LiHe⁴⁺ at a bond length of 5, lowest δ state: a moment bootstrap for the energy, and which identities to add

An electron moves around two fixed nuclei on the z axis: A, of charge 3, at z = −2.5, and B, of charge 2, at z = 2.5. Its distances are a from A and b from B. E is the lowest level with angular momentum 2 about the z axis. In atomic units, without the constant Coulomb energy between A and B,
  H = −∇²/2 + V, with V = −3/a − 2/b.
A large variational calculation gives E ≈ −0.873431 (computed), and the continuum for this symmetry starts at 0. The task is to prove a lower bound without a basis set.

Use the prolate spheroidal coordinates λ = (a + b)/5 and μ = (a − b)/5, and let p = λ² − μ², so that λ ≥ 1, −1 ≤ μ ≤ 1 and V = 2μ/(5p) − 2λ/p. The lowest state is unique and has no nodes beyond those that its symmetry forces, so it is χ times a function of λ and μ, where χ = (x + iy)². As ∇²χ = 0, ∇²(χf) = χΔf, where Δf = ∇²f + 2∇χ·∇f/χ. Then
  |∇λ|² = 4(λ² − 1)/(25p), |∇μ|² = 4(1 − μ²)/(25p), ∇λ·∇μ = 0, Δλ = 24λ/(25p), Δμ = −24μ/(25p).

Let ψ be the lowest state, ⟨X⟩ the mean of X with weight |ψ|², and g = ∇ ln(ψ/χ). For any function f, ⟨f(H − E)⟩ = 0, which after integrating by parts reads
  ⟨f|g|²/2 + f(V − E) − Δf/4⟩ = 0.
For any vector field Y, integrating by parts gives
  ⟨Y·g + div Y/2⟩ = 0,
where div includes the weight |χ|², so that div(h∇v) = ∇h·∇v + hΔv. Here Y and ∇f must stay bounded near the charges, have no jumps, and grow at most like a power, so that no boundary term is left. The bootstrap keeps a few of these identities, forgets that they come from a wave function, and allows any probability distribution of the configuration and of g that satisfies them. The bound is the lowest energy of any allowed distribution. An identity that this distribution already satisfies can't improve it alone. One that it violates may not either, if other distributions tie with it. To prove a bound, add the identities with multipliers, so that f and Y become sums. Completing the square in g gives
  ⟨f(V − E) − Δf/4 + div Y/2 − |Y|²/(2f)⟩ ≤ 0, provided that f ≥ 0.
So if the function in these brackets is nowhere negative with E₀ in place of E, then (E − E₀)⟨f⟩ ≥ 0, and E ≥ E₀. “Proved” means that this was verified rigorously for all configurations by Bernstein subdivision. Proved bounds are rounded down, and the gaps and their percentages come from the bounds and E as printed. Limits are for ε → 0⁺, and a vanishing probability can still add to a mean that is large there. The distributions are rounded, so they meet even the kept identities only to within about 3% of their terms.

Each round scans a list of 28 simple identities for single additions, taking each f with its matching Y. It also looks for groups, by adding all the identities up to some degree and, if they gain, dropping the least useful in turn. It sets aside additions that gain too little, are numerically doubtful, or would bring more than 6 new identities or 17 in all. Of the rest it keeps the one with the largest estimate of ln(old gap/new gap)/(n + 1), even if another has a better bound. Here n is the number of identities added, and the gap is to the computed E. Any other additions shown are picked afterwards, and only if their bounds are worse and don't nearly tie. The tests on the distributions also come afterwards, and play no part in the choice.

Start with (1) and (2):
  (1) f = 1: ⟨|g|²⟩/2 + 2⟨μ/p⟩/5 − 2⟨λ/p⟩ − E = 0.
  (2) Y = ∇λ: ⟨∇λ·g⟩ + 12⟨λ/p⟩/25 = 0.
With f = 1 and Y = 5∇λ, E ≥ −2 is proved, which leaves a gap of 1.1 to the computed E.
The allowed distribution with the lowest energy is about this one (computed), which no wave function has:
  probability 1 at λ = 1/ε + 1, μ = 0 (far away, in the midplane), with g = −5∇λ
  probability 3.3ε at λ = 1, μ = ε − 1 (at A), with g = −5∇λ

Round 1. Some of the candidate identities, tested on this distribution with E = −2:
  (3) Y = μ∇μ: ⟨μ∇μ·g⟩ + 2⟨1/p⟩/25 − 14⟨μ²/p⟩/25 = 0.
    Here the left side is 0 + 0.132 − 0.924 ≈ −0.792.
  (4) Y = ∇μ: ⟨∇μ·g⟩ − 12⟨μ/p⟩/25 = 0.
    Here the left side is 0 + 0.792 ≈ 0.792.
  (5) Y = λ∇μ: ⟨λ∇μ·g⟩ − 12⟨λμ/p⟩/25 = 0.
    Here the left side is 0 + 0.792 ≈ 0.792.
Adding identities to those kept so far would give (computed):
  (3): E ≥ −0.94
  (4): E ≥ −1.39
  (5): E ≥ −1.52
Keep (3). With f = 1 and Y = 3.1∇λ − 2.7μ∇μ, E ≥ −0.941 is proved, which leaves a gap of 0.068.
The allowed distribution with the lowest energy is about this one (computed), which no wave function has:
  probability 1 at λ = 1.59, μ = −0.56 (2.6 from A), with g = −3.1∇λ − 1.51∇μ

Round 2. Some of the candidate identities, tested on this distribution with E = −0.941:
  (6) Y = μ∇λ: ⟨μ∇λ·g⟩ + 12⟨λμ/p⟩/25 = 0.
    Here the left side is 0.192 − 0.193 ≈ −0.001.
  (7) f = λμ: ⟨λμ|g|²⟩/2 + 2⟨λμ²/p⟩/5 − 2⟨λ²μ/p⟩ − E⟨λμ⟩ = 0.
    Here the left side is −0.52 + 0.09 + 1.28 − 0.84 ≈ 0.01.
  (8) Y = λμ∇λ: ⟨λμ∇λ·g⟩ + 14⟨λ²μ/p⟩/25 − 2⟨μ/p⟩/25 = 0.
    Here the left side is 0.305 − 0.358 + 0.020 ≈ −0.033.
  (4) as above.
    Here the left side is −0.075 + 0.121 ≈ 0.046.
  (9) f = μ: ⟨μ|g|²⟩/2 + 6⟨μ/p⟩/25 − 2⟨λμ/p⟩ + 2⟨μ²/p⟩/5 − E⟨μ⟩ = 0.
    Here the left side is −0.329 − 0.061 + 0.804 + 0.057 − 0.527 ≈ −0.056.
Adding identities to those kept so far would give (computed):
  (6): no gain (meaning under about 1% of what is left to gain)
  (7) and (8): no gain
  (4): E ≥ −0.897
  (6) and (9): E ≥ −0.908
Keep (4). With f = 1 and Y = 3∇λ + (1.04 − 1.5μ)∇μ, E ≥ −0.898 is proved, which leaves a gap of 0.025.
The allowed distribution with the lowest energy is about this one (computed), which no wave function has:
  probability 0.95 at λ = 1.62, μ = −0.52 (2.8 from A), with g = −3∇λ − 1.82∇μ
  probability 0.05 at λ = 1.6, μ = 1 (on the axis, 1.5 from B), with g = −3∇λ + 0.46∇μ

Round 3. Some of the candidate identities, tested on this distribution with E = −0.898:
  (10) f = μ²: ⟨μ²|g|²⟩/2 − 2⟨1/p⟩/25 + 14⟨μ²/p⟩/25 − 2⟨λμ²/p⟩ + 2⟨μ³/p⟩/5 − E⟨μ²⟩ = 0.
    Here the left side is 0.185 − 0.035 + 0.079 − 0.456 − 0.010 + 0.276 ≈ 0.039.
  (11) Y = μ²∇λ: ⟨μ²∇λ·g⟩ + 12⟨λμ²/p⟩/25 = 0.
    Here the left side is −0.109 + 0.109 ≈ 0.000.
  (5) as above.
    Here the left side is −0.139 + 0.139 ≈ 0.000.
  (9) as above.
    Here the left side is −0.250 − 0.043 + 0.577 + 0.056 − 0.399 ≈ −0.059.
  (6) as above.
    Here the left side is 0.140 − 0.139 ≈ 0.001.
  (12) Y = μ²∇μ: ⟨μ²∇μ·g⟩ + 4⟨μ/p⟩/25 − 16⟨μ³/p⟩/25 = 0.
    Here the left side is −0.0232 − 0.0284 + 0.0158 ≈ −0.0358.
Adding identities to those kept so far would give (computed):
  (10) and (11): E ≥ −0.8882
  (5): no gain
  (6) and (9): E ≥ −0.8844
  (12): E ≥ −0.8827
Keep (12). With f = 1 and Y = 2.97∇λ + (1.22 − 1.432μ − 0.48μ²)∇μ, E ≥ −0.883 is proved, which leaves a gap of 0.0096.
The allowed distribution with the lowest energy is about this one (computed), which no wave function has:
  probability 0.836 at λ = 1.63, μ = −0.42 (3.0 from A), with g = −2.97∇λ − 1.74∇μ
  probability 0.088 at λ = 1.63, μ = 0.58 (2.6 from B), with g = −2.97∇λ − 0.23∇μ
  probability 0.076 at λ = 1.63, μ = −1 (on the axis, 1.6 from A), with g = −2.97∇λ − 2.17∇μ

Round 4. Some of the candidate identities, tested on this distribution with E = −0.883:
  (9) as above.
    Here the left side is −0.222 − 0.040 + 0.539 + 0.047 − 0.332 ≈ −0.008.
  (6) as above.
    Here the left side is 0.130 − 0.129 ≈ 0.001.
  (13) f = λ: ⟨λ|g|²⟩/2 − 6⟨λ/p⟩/25 − 2⟨λ²/p⟩ + 2⟨λμ/p⟩/5 − E⟨λ⟩ = 0.
    Here the left side is 0.91 − 0.16 − 2.24 − 0.11 + 1.44 ≈ −0.16.
  (5) as above.
    Here the left side is −0.127 + 0.129 ≈ 0.002.
  (14) Y = λμ∇μ: ⟨λμ∇μ·g⟩ + 2⟨λ/p⟩/25 − 14⟨λμ²/p⟩/25 = 0.
    Here the left side is 0.052 + 0.055 − 0.108 ≈ −0.001.
  (15) Y = λ∇λ: ⟨λ∇λ·g⟩ + 14⟨λ²/p⟩/25 − 2⟨1/p⟩/25 = 0.
    Here the left side is −0.540 + 0.626 − 0.034 ≈ 0.052.
Adding identities to those kept so far would give (computed):
  (5): no gain
  (14): no gain
  (5), (6), (9), (13) and (15): E ≥ −0.8777
  (6) and (9): E ≥ −0.8824
Keep (5), (6), (9), (13) and (15). Leaving one of them out would give, for example (computed):
  (5), (6), (9) and (13) alone: E ≥ −0.8824
  (6), (9), (13) and (15) alone: E ≥ −0.8809
With f = 1 + 0.936λ − 0.505μ and Y = (2.731 + 3.1λ − 2μ)∇λ + (−1.67 + 2.8λ − 4.26μ − 0.8μ²)∇μ, E ≥ −0.8779 is proved, which leaves a gap of 0.0045.
The allowed distribution with the lowest energy is about this one (computed), which no wave function has:
  probability 0.711 at λ = 1.54, μ = −0.45 (2.7 from A), with g = −3.15∇λ − 1.65∇μ
  probability 0.2 at λ = 1.66, μ = 0.37 (3.2 from B), with g = −3.02∇λ − 0.55∇μ
  probability 0.044 at λ = 2, μ = −1 (on the axis, 2.5 from A), with g = −3.24∇λ − 2.19∇μ
  probability 0.037 at λ = 2.18, μ = −1 (on the axis, 3.0 from A), with g = −3.24∇λ − 2.23∇μ
  probability 0.008 at λ = 2.8, μ = 1 (on the axis, 4.5 from B), with g = −3.02∇λ − 0.36∇μ
  probability 0.07ε at λ = 1/ε + 1, μ = 0 (far away, in the midplane), with g = −3.31∇λ − 2.99∇μ
  probability 0.025ε at λ = 1, μ = ε − 1 (at A), with g = −3.21∇λ − 1.88∇μ

Round 5. Some of the candidate identities, tested on this distribution with E = −0.8779:
  (16) Y = λ²μ∇μ: ⟨λ²μ∇μ·g⟩ + 2⟨λ²/p⟩/25 − 14⟨λ²μ²/p⟩/25 = 0.
    Here the left side is 0.068 + 0.089 − 0.176 ≈ −0.019.
  (14) as above.
    Here the left side is 0.044 + 0.056 − 0.104 ≈ −0.004.
  (17) f = λ²: ⟨λ²|g|²⟩/2 + 2⟨1/p⟩/25 − 14⟨λ²/p⟩/25 − 2⟨λ³/p⟩ + 2⟨λ²μ/p⟩/5 − E⟨λ²⟩ = 0.
    Here the left side tends to +∞.
  (18) Y = λ²∇μ: ⟨λ²∇μ·g⟩ − 12⟨λ²μ/p⟩/25 = 0.
    Here the left side is −0.180 + 0.183 ≈ 0.003.
  (19) Y = λ²∇λ: ⟨λ²∇λ·g⟩ + 16⟨λ³/p⟩/25 − 4⟨λ/p⟩/25 = 0.
    Here the left side tends to −∞.
Adding identities to those kept so far would give (computed):
  (16): E ≥ −0.87713
  (14): E ≥ −0.87711
  (18): E ≥ −0.87768
  (17) and (19): E ≥ −0.87458
Keep (17) and (19). Leaving one of them out would give, for example (computed):
  (17) alone: E ≥ −0.87463
With f = 1 − 0.003λ − 0.1277μ + 0.01λ² and Y = (2.5463 + 0.35λ − 0.4μ − 0.03λ²)∇λ + (1.027 + 0.1λ − 1.616μ − 0.38μ²)∇μ, E ≥ −0.87463 is proved, which leaves a gap of 0.0012.
The allowed distribution with the lowest energy is about this one (computed), which no wave function has:
  probability 0.501 at λ = 1.45, μ = −0.44 (2.5 from A), with g = −2.95∇λ − 1.69∇μ
  probability 0.29 at λ = 2.15, μ = −0.45 (4.3 from A), with g = −3.04∇λ − 1.72∇μ
  probability 0.077 at λ = 1.32, μ = 0.43 (2.2 from B), with g = −2.9∇λ − 0.41∇μ
  probability 0.072 at λ = 2.3, μ = 0.5 (4.5 from B), with g = −3.05∇λ − 0.36∇μ
  probability 0.035 at λ = 2.25, μ = −1 (on the axis, 3.1 from A), with g = −3.06∇λ − 2.12∇μ
  probability 0.025 at λ = 1.35, μ = −1 (on the axis, 0.88 from A), with g = −2.95∇λ − 2.1∇μ

Round 6. Some of the candidate identities, tested on this distribution with E = −0.87463:
  (20) f = μ³: ⟨μ³|g|²⟩/2 − 6⟨μ/p⟩/25 + 24⟨μ³/p⟩/25 − 2⟨λμ³/p⟩ + 2⟨μ⁴/p⟩/5 − E⟨μ³⟩ = 0.
    Here the left side is −0.074 + 0.037 − 0.059 + 0.193 + 0.022 − 0.100 ≈ 0.019.
  (21) Y = μ³∇λ: ⟨μ³∇λ·g⟩ + 12⟨λμ³/p⟩/25 = 0.
    Here the left side is 0.0460 − 0.0463 ≈ −0.0003.
  (10) as above.
    Here the left side is 0.146 − 0.034 + 0.065 − 0.366 − 0.025 + 0.217 ≈ 0.003.
  (11) as above.
    Here the left side is −0.0894 + 0.0878 ≈ −0.0016.
  (14) as above.
    Here the left side is 0.048 + 0.054 − 0.102 ≈ 0.000.
Adding identities to those kept so far would give (computed):
  (20) and (21): E ≥ −0.87408
  (10) and (11): E ≥ −0.87452
  (11): no gain
  (14): no gain
Keep (20) and (21). Leaving one of them out would give, for example (computed):
  (20) alone: E ≥ −0.87454
  (21) alone: no gain
With f = 1 − 0.026λ − 0.0017μ + 0.009λ² + 0.046μ³ and Y = (2.5823 + 0.25λ − 0.028λ² + 0.15μ³)∇λ + (1.231 − 0.02λ − 1.42μ − 0.52μ²)∇μ, E ≥ −0.8741 is proved, which leaves a gap of 0.00067.
The allowed distribution with the lowest energy is about this one (computed), which no wave function has:
  probability 0.44 at λ = 1.44, μ = −0.46 (2.5 from A), with g = −2.94∇λ − 1.79∇μ
  probability 0.28 at λ = 2.22, μ = −0.65 (3.9 from A), with g = −3.03∇λ − 1.94∇μ
  probability 0.15 at λ = 1.45, μ = 0.24 (3.0 from B), with g = −2.94∇λ − 0.85∇μ
  probability 0.099 at λ = 2.18, μ = 0.34 (4.6 from B), with g = −3.04∇λ − 0.65∇μ
  probability 0.031 at λ = 1.3, μ = −0.93 (0.93 from A), with g = −2.9∇λ − 2.19∇μ

Round 7. Some of the candidate identities, tested on this distribution with E = −0.8741:
  (14) as above.
    Here the left side is 0.049 + 0.054 − 0.103 ≈ 0.000.
  (22) Y = μ³∇μ: ⟨μ³∇μ·g⟩ + 6⟨μ²/p⟩/25 − 18⟨μ⁴/p⟩/25 = 0.
    Here the left side is 0.0095 + 0.0277 − 0.0362 ≈ 0.0010.
  (7) as above.
    Here the left side is −0.380 + 0.074 + 0.824 − 0.531 ≈ −0.013.
  (8) as above.
    Here the left side is 0.222 − 0.231 + 0.013 ≈ 0.004.
Adding identities to those kept so far would give (computed):
  (14): no gain
  (22): E ≥ −0.87391
  (7) and (8): E ≥ −0.87404
Keep (22). With f = 1 − 0.0335λ − 0.0807μ + 0.0091λ² + 0.113μ³ and Y = (2.5657 + 0.237λ − 0.24μ − 0.03λ² + 0.34μ³)∇λ + (1.1668 − 0.008λ − 1.479μ − 0.257μ² + 0.21μ³)∇μ, E ≥ −0.87393 is proved, which leaves a gap of 0.00050.

Round 8. Some of the candidate identities:
  (23) f = λ³: ⟨λ³|g|²⟩/2 + 6⟨λ/p⟩/25 − 24⟨λ³/p⟩/25 − 2⟨λ⁴/p⟩ + 2⟨λ³μ/p⟩/5 − E⟨λ³⟩ = 0.
  (24) Y = λ³∇λ: ⟨λ³∇λ·g⟩ + 18⟨λ⁴/p⟩/25 − 6⟨λ²/p⟩/25 = 0.
Adding identities to those kept so far would give (computed):
  (10) and (11): E ≥ −0.87384
  (8): no gain
  (23) and (24): E ≥ −0.87378
Keep (23) and (24). Leaving one of them out would give, for example (computed):
  (23) alone: E ≥ −0.87388
With f = 1 + 0.243λ − 0.0485μ − 0.111λ² + 0.01816λ³ + 0.128μ³ and Y = (2.59526 + 1.05λ − 0.16μ − 0.4λ² + 0.06λ³ + 0.38μ³)∇λ + (1.2975 + 0.08λ − 1.7312μ − 0.3885μ² + 0.22μ³)∇μ, E ≥ −0.87379 is proved, which leaves a gap of 0.00036.

With 17 identities, the gap is 0.032% of the first one, and 0.041% of the binding energy.